Ground state of 3 logarithmic charges on the half-line x > −3 beside 2 fixed charges

3 classical unit charges move on the half-line x > −3, with the pair energy −ln|x − x′|. Each also has the energy U(x) = x − (1/2) ln|x + 3| − ln|x|, from a uniform field, a charge 1/2 fixed at −3 and a charge 1 fixed at 0. Find the lowest energy E₀, and how many charges lie on each side of 0.

Bounds, including the cost of any other n, are rounded outwards (lower ones down, upper ones up). Gaps come from the printed bounds.

With the order fixed, and the number n of charges left of 0, every term is convex, so the energy lies above its tangent plane and a stationary point is that sector's minimum. Following Stieltjes, let y = Π(x − x_i). The force on x_i from the other mobile charges is y″/(2y′), and must equal U′ = 1 − (1/2)/(x + 3) − 1/x. So (x² + 3x)y″ + (−2x² − 3x + 6)y′ vanishes at all 3 zeros of y, and is a multiple of y. The leading power fixes the factor as −6x + λ, with λ still free.

Moving −6xy to the left leaves a tridiagonal eigenvalue problem for λ:
1 ↦ 6x
x ↦ 4x² − 3x + 6
x² ↦ 2x³ − 4x² + 18x
x³ ↦ −3x³ + 36x²
The leading minors of λ minus this matrix, by the three-term recursion, are
λ
λ² + 3λ − 36
λ³ + 7λ² − 96λ − 144
λ⁴ + 10λ³ − 147λ² − 648λ + 2160

The last has 4 real roots. Each gives a y with a different n, as isolating its zeros in interval arithmetic shows, so every sector is covered. Σx and E use the unrounded zeros.
λ | Σx | zeros | n | E, at least
−16.111 | 6.556 | 0.526, 1.826, 4.203 | 0 | 0.3248
−5.918 | 1.459 | −2.723, 0.958, 3.224 | 1 | −5.5348
2.337 | −2.669 | −2.821, −2.009, 2.161 | 2 | −7.955654
9.692 | −6.346 | −2.863, −2.273, −1.211 | 3 | −7.5835
Each sector attains its E, so −7.955654 ≤ E₀ ≤ −7.955653, with n = 2. Any other n costs at least 0.37 more. For n = 2, y ≈ x³ + 2.669x² − 4.772x − 12.25.

Cluster bounds, for comparison. Averaging over all subsets of m charges, E is 6/(m(m − 1)) times the mean energy of a subset in the weaker field tU, with t = (m − 1)/2. The same equation gives a subset's minimum. The last column is the gap per pair, relative to the unit coupling.
m | t | best positions | minimum | factor | lower bound | gap
2 | 1/2 | −2.72, 2.068 | −2.84321 | 3 | −8.530 | 19%